Three-index conditions on a few orbitals: H₃GeGeH₃ with Ge1–H1 at 1.8 Å, (8e, 8o)

The model geometry is D3d, with these bond lengths in Å: Ge1–Ge2 2.42; Ge1–H1, Ge1–H2, Ge1–H3, Ge2–H4, Ge2–H5, Ge2–H6 1.54. Angle: H1–Ge1–Ge2 111°. Dihedrals: H1–Ge1–Ge2–H4 −60°, H2–Ge1–Ge2–H4 180°. From there Ge1–H1 is set to 1.8 Å, the pieces moving rigidly. H is the Coulomb Hamiltonian of 8 electrons in the 8 natural orbitals of a ¹A′ CASSCF/def2-SVP solution, with 31 inner orbitals (22 a′, 9 a″) kept full. This finite model is defined by its integrals in double precision, and its lower bounds say nothing about the continuum.

Orbitals (Cs labels; main atomic weights):
1 (a′): σ(Ge1–Ge2); Ge2 4s 32%, Ge1 4p 23%, Ge2 4p 19%
2 (a′): σ(Ge–Ge, Ge–H); Ge2 4p 39%, H4/H6 1s 38%
3 (a″): σ(Ge2–H4, Ge2–H6); H4/H6 1s 57%, Ge2 4p 42%
4 (a′): σ(Ge1–H1); H1 1s 53%, Ge1 4p 38%
5 (a′): σ*(Ge1–H1); H1 1s 44%, Ge1 4p 32%
6 (a′): σ*(Ge–Ge, Ge–H); H4/H6 1s 41%, Ge2 4s 34%
7 (a″): σ*(Ge2–H4, Ge2–H6); Ge2 4p 53%, H4/H6 1s 42%
8 (a′): σ*(Ge1–Ge2); Ge2 4p 44%, Ge1 4p 30%

The determinant Φ with occupations |22220000⟩ lies at −4153.6722 hartree. E is H's lowest singlet eigenvalue, in millihartree (mEh) from there, and −E will be called the correlation energy. On which orbitals must T1 and T2′ be imposed to mend the DQG lower bound?

Energy bounds are rounded outwards (lower ones down, upper ones up). The gaps and percentages that follow come from the printed numbers.

⟨H⟩ is linear in the one- and two-electron density matrices (the moments), so its minimum under conditions that every state obeys is a lower bound, here certified in interval arithmetic. The minimizing moments are called the optimum. With annihilators a, occupations n = a†a and their total N, ⟨B†B⟩ ≥ 0 for any linear combination B of monomials aa (D), a†a† (Q) or a†a (G). For aaa (T1) or a†aa (T2), the three-electron terms cancel in ⟨B†B + BB†⟩ ≥ 0. T2′ is ⟨B†B + CC†⟩ ≥ 0, where C is of type a†aa and B adds single annihilators to it. The moments are spin-invariant, and obey the sum rules ⟨X(N − 8)⟩ = ⟨XS_z⟩ = 0 for X = 1 or a†a.

Full CI (924 ¹A′ functions) gives a state Ψ with the leading weights |22220000⟩ 0.950, |22202000⟩ 0.019, |21120110⟩ 0.0071, |22020200⟩ 0.0036, |22020020⟩ 0.0034, |20220200⟩ 0.0021 and occupations 1.986, 1.979, 1.974, 1.959, 0.042, 0.027, 0.020, 0.014. Ψ proves E ≤ −57.8923 and is numerically exact, so a lower bound's gap to that is its own slack. DQG gives E ≥ −62.48 in 0.4 s, a gap of 4.5877 mEh, or 7.9% of the correlation energy.

Restricted to k orbitals, T1 and T2′ are matrices with one row for each operator, or k(2k² − k + 1) spin-adapted rows. The DQG optimum, with (uncertified) occupations 1.982, 1.976, 1.973, 1.959, 0.042, 0.026, 0.023, 0.018, violates them by over 10⁻⁵ on 10 of the 28 pairs, 44 of the 56 triples and 70 of the 70 quadruples of orbitals. An eigenvalue is the least value of a condition's mean square over B with coefficients of norm 1. Each line below adds the conditions on one of the most violated sets to DQG, or on all sets of a size at once, as separate matrices.
orbitals | rows | lowest eigenvalue | E ≥ | DQG gap closed
{2,5} | 14 | −0.0012 | −62.48 | 0%
{3,4} | 14 | −0.00081 | −62.48 | 0%
{3,6,8} | 48 | −0.0016 | −62.46 | 0.4%
{2,5,8} | 48 | −0.0016 | −62.48 | 0%
{3,6,7} | 48 | −0.0015 | −62.40 | 1.7%
{1,2,6,8} | 116 | −0.0031 | −62.18 | 6.5%
{2,3,7,8} | 116 | −0.0028 | −62.33 | 3.3%
{3,5,6,8} | 116 | −0.0024 | −62.37 | 2.4%
{2,3,6,8} | 116 | −0.0023 | −62.38 | 2.2%
all pairs | 392 | – | −62.46 | 0.4%
all triples | 2688 | – | −62.13 | 7.6%
all quadruples | 8120 | – | −61.20 | 28%

Now grow the best of those quadruples, 1 [σ(Ge1–Ge2)], 2 [σ(Ge–Ge, Ge–H)], 6 [σ*(Ge–Ge, Ge–H)] and 8 [σ*(Ge1–Ge2)], by adding each time the orbital that exposes the lowest eigenvalue. The DQG optimum violates T1 on the set. For B = a₈↓a₂↑a₁↑ (braces are anticommutators), {B†, B} = n₁↑n₂↑n₈↓ + (1−n₁↑)(1−n₂↑)(1−n₈↓) = 1 − n₁↑ − n₂↑ − n₈↓ + n₁↑n₂↑ + n₁↑n₈↓ + n₂↑n₈↓ has the mean 0.0010 in Ψ, but −0.0004 in that optimum.
The DQG optimum violates T2′ on the set. Take B₁ = a†₂↓a₈↑a₁↑, B₂ = a†₁↓a₆↑a₁↑ and B₃ = a†₈↓a₈↑a₆↑.
rounded mean of | Ψ | DQG
{B₁†, B₁} = n₁↑(1−n₂↓)n₈↑ + (1−n₁↑)n₂↓(1−n₈↑) = n₂↓ − n₁↑n₂↓ + n₁↑n₈↑ − n₂↓n₈↑ | 0.00460 | 0.00564
{B₂†, B₂} = n₁↑(1−n₁↓)n₆↑ + (1−n₁↑)n₁↓(1−n₆↑) | 0.00293 | 0.00127
{B₃†, B₃} = n₆↑n₈↑(1−n₈↓) + (1−n₆↑)(1−n₈↑)n₈↓ | 0.00122 | 0.00084
{B₁†, B₂} = −[n₁↑ + (1−n₁↑)]a†₁↓a†₈↑a₆↑a₂↓ = −a†₁↓a†₈↑a₆↑a₂↓ | 0.00214 | 0.00271
{B₁†, B₃} = [n₈↑ + (1−n₈↑)]a†₁↑a†₈↓a₆↑a₂↓ = a†₁↑a†₈↓a₆↑a₂↓ | −0.00025 | −0.00063
{B₂†, B₃} = −[n₆↑ + (1−n₆↑)]a†₁↑a†₈↓a₈↑a₁↓ = −a†₁↑a†₈↓a₈↑a₁↓ | −0.00020 | −0.00103
For B = B₁ − 2B₂ − B₃, the last column gives ⟨B†B + BB†⟩ = 0.00564 + 4×0.00127 + 0.00084 − 4×0.00271 + 2×0.00063 − 4×0.00103 = −0.00214, against 0.00868 in Ψ. With 116 rows on {1,2,6,8} (0.4 s), E ≥ −62.18: 6.5% of the DQG gap is closed.

Adding orbital 3, 4, 5 or 7 would expose an eigenvalue of −0.0020, −0.0026, −0.0036 or −0.0028, so 5 [σ*(Ge1–H1)] is next. The previous optimum violates T1 on the enlarged set. Take B₁ = a₅↑a₂↑a₁↑, B₂ = a₆↑a₂↑a₁↑ and B₃ = a₈↑a₂↑a₁↑.
rounded mean of | Ψ | optimum
{B₁†, B₁} = n₁↑n₂↑n₅↑ + (1−n₁↑)(1−n₂↑)(1−n₅↑) = 1 − n₁↑ − n₂↑ − n₅↑ + n₁↑n₂↑ + n₁↑n₅↑ + n₂↑n₅↑ | 0.01950 | 0.01761
{B₂†, B₂} = n₁↑n₂↑n₆↑ + (1−n₁↑)(1−n₂↑)(1−n₆↑) | 0.00637 | 0.00401
{B₃†, B₃} = n₁↑n₂↑n₈↑ + (1−n₁↑)(1−n₂↑)(1−n₈↑) | 0.00100 | 0.00034
{B₁†, B₂} = [n₁↑n₂↑ − (1−n₁↑)(1−n₂↑)]a†₅↑a₆↑ = −(1 − n₁↑ − n₂↑)a†₅↑a₆↑ | 0.00126 | 0.00226
{B₁†, B₃} = [n₁↑n₂↑ − (1−n₁↑)(1−n₂↑)]a†₅↑a₈↑ = −(1 − n₁↑ − n₂↑)a†₅↑a₈↑ | 0.00198 | 0.00244
{B₂†, B₃} = [n₁↑n₂↑ − (1−n₁↑)(1−n₂↑)]a†₆↑a₈↑ = −(1 − n₁↑ − n₂↑)a†₆↑a₈↑ | −0.00134 | −0.00090
For B = B₁ − B₂ − 4B₃, the last column gives ⟨B†B + BB†⟩ = 0.01761 + 0.00401 + 16×0.00034 − 2×0.00226 − 8×0.00244 − 8×0.00090 = −0.00418, against 0.01279 in Ψ.
The previous optimum violates T2′ on the enlarged set. Take B₁ = a†₅↓a₈↑a₆↑ and B₂ = a†₅↓a₈↑a₅↑.
rounded mean of | Ψ | optimum
{B₁†, B₁} = (1−n₅↓)n₆↑n₈↑ + n₅↓(1−n₆↑)(1−n₈↑) = n₅↓ − n₅↓n₆↑ − n₅↓n₈↑ + n₆↑n₈↑ | 0.0195 | 0.0155
{B₂†, B₂} = n₅↑(1−n₅↓)n₈↑ + (1−n₅↑)n₅↓(1−n₈↑) | 0.0004 | −0.0001
{B₁†, B₂} = [(1−n₅↓)n₈↑ − n₅↓(1−n₈↑)]a†₆↑a₅↑ = −(n₅↓ − n₈↑)a†₆↑a₅↑ | −0.0011 | −0.0020
The last column's −0.0001 for B₂ is already impossible, and the cross term makes it worse. For B = B₁ + 5B₂, ⟨B†B + BB†⟩ = 0.0155 − 25×0.0001 − 10×0.0020 = −0.0070, against 0.0185 in Ψ. With 230 rows on {1,2,5,6,8} (0.7 s), E ≥ −61.71: 17% of the DQG gap is closed.

Adding orbital 3, 4 or 7 would expose an eigenvalue of −0.0020, −0.0055 or −0.0034, so 4 [σ(Ge1–H1)] is next. The previous optimum violates T1 on the enlarged set. Take B₁ = a₆↑a₅↑a₄↓ and B₂ = a₆↓a₅↑a₄↑.
rounded mean of | Ψ | optimum
{B₁†, B₁} = n₄↓n₅↑n₆↑ + (1−n₄↓)(1−n₅↑)(1−n₆↑) = 1 − n₄↓ − n₅↑ − n₆↑ + n₄↓n₅↑ + n₄↓n₆↑ + n₅↑n₆↑ | 0.0006 | 0.0005
{B₂†, B₂} = n₄↑n₅↑n₆↓ + (1−n₄↑)(1−n₅↑)(1−n₆↓) | 0.0007 | 0.0005
{B₁†, B₂} = [n₅↑ + (1−n₅↑)]a†₄↓a†₆↑a₆↓a₄↑ = a†₄↓a†₆↑a₆↓a₄↑ | 0.0000 | 0.0010
In the last column the cross term's size exceeds the Cauchy–Schwarz limit √(0.0005×0.0005) = 0.0005. For B = B₁ − B₂, ⟨B†B + BB†⟩ = 0.0005 + 0.0005 − 2×0.0010 = −0.0010, against 0.0013 in Ψ.
The previous optimum violates T2′ on the enlarged set. Take B₁ = n₄↑a₆↑, B₂ = n₄↓a₆↑ and B₃ = a†₄↓a₆↓a₄↑.
rounded mean of | Ψ | optimum
{B₁†, B₁} = n₄↑n₆↑ + n₄↑(1−n₆↑) = n₄↑ | 0.9795 | 0.9792
{B₂†, B₂} = n₄↓n₆↑ + n₄↓(1−n₆↑) | 0.9795 | 0.9792
{B₃†, B₃} = n₄↑(1−n₄↓)n₆↓ + (1−n₄↑)n₄↓(1−n₆↓) | 0.0005 | −0.0004
{B₁†, B₂} = n₄↑n₄↓n₆↑ + n₄↑n₄↓(1−n₆↑) = n₄↑n₄↓ | 0.9790 | 0.9785
{B₁†, B₃} = −a†₄↓a₆↓a₄↑a†₄↑a†₆↑a₄↑ = a†₄↓a†₆↑a₆↓a₄↑ | 0.0000 | 0.0010
{B₂†, B₃} = −a†₄↓a†₆↑a₄↓a†₄↓a₆↓a₄↑ = −a†₄↓a†₆↑a₆↓a₄↑ | 0.0000 | −0.0010
The last column's −0.0004 for B₃ is already impossible, and the cross terms make it worse. For B = B₁ − B₂ − B₃, ⟨B†B + BB†⟩ = 0.9792 + 0.9792 − 0.0004 − 2×0.9785 − 2×0.0010 − 2×0.0010 = −0.0030, against 0.0015 in Ψ. With 402 rows on {1,2,4,5,6,8} (2.0 s), E ≥ −60.60: 41% of the DQG gap is closed.

Adding orbital 3 or 7 would expose an eigenvalue of −0.0022 or −0.0029, so 7 [σ*(Ge2–H4, Ge2–H6)] is next. With 644 rows on {1,2,4,5,6,7,8} (2.9 s), E ≥ −59.587: 63% of the DQG gap is closed.

Orbital 3 [σ(Ge2–H4, Ge2–H6)] comes last. With 968 rows on {1,2,3,4,5,6,7,8} (6.1 s), E ≥ −57.9212: 99.4% of the DQG gap is closed, and 0.0289 mEh (0.050% of the correlation energy) is left.

So 7 of the 8 orbitals, with 67% of the rows, bring 63% of what all 8 gain.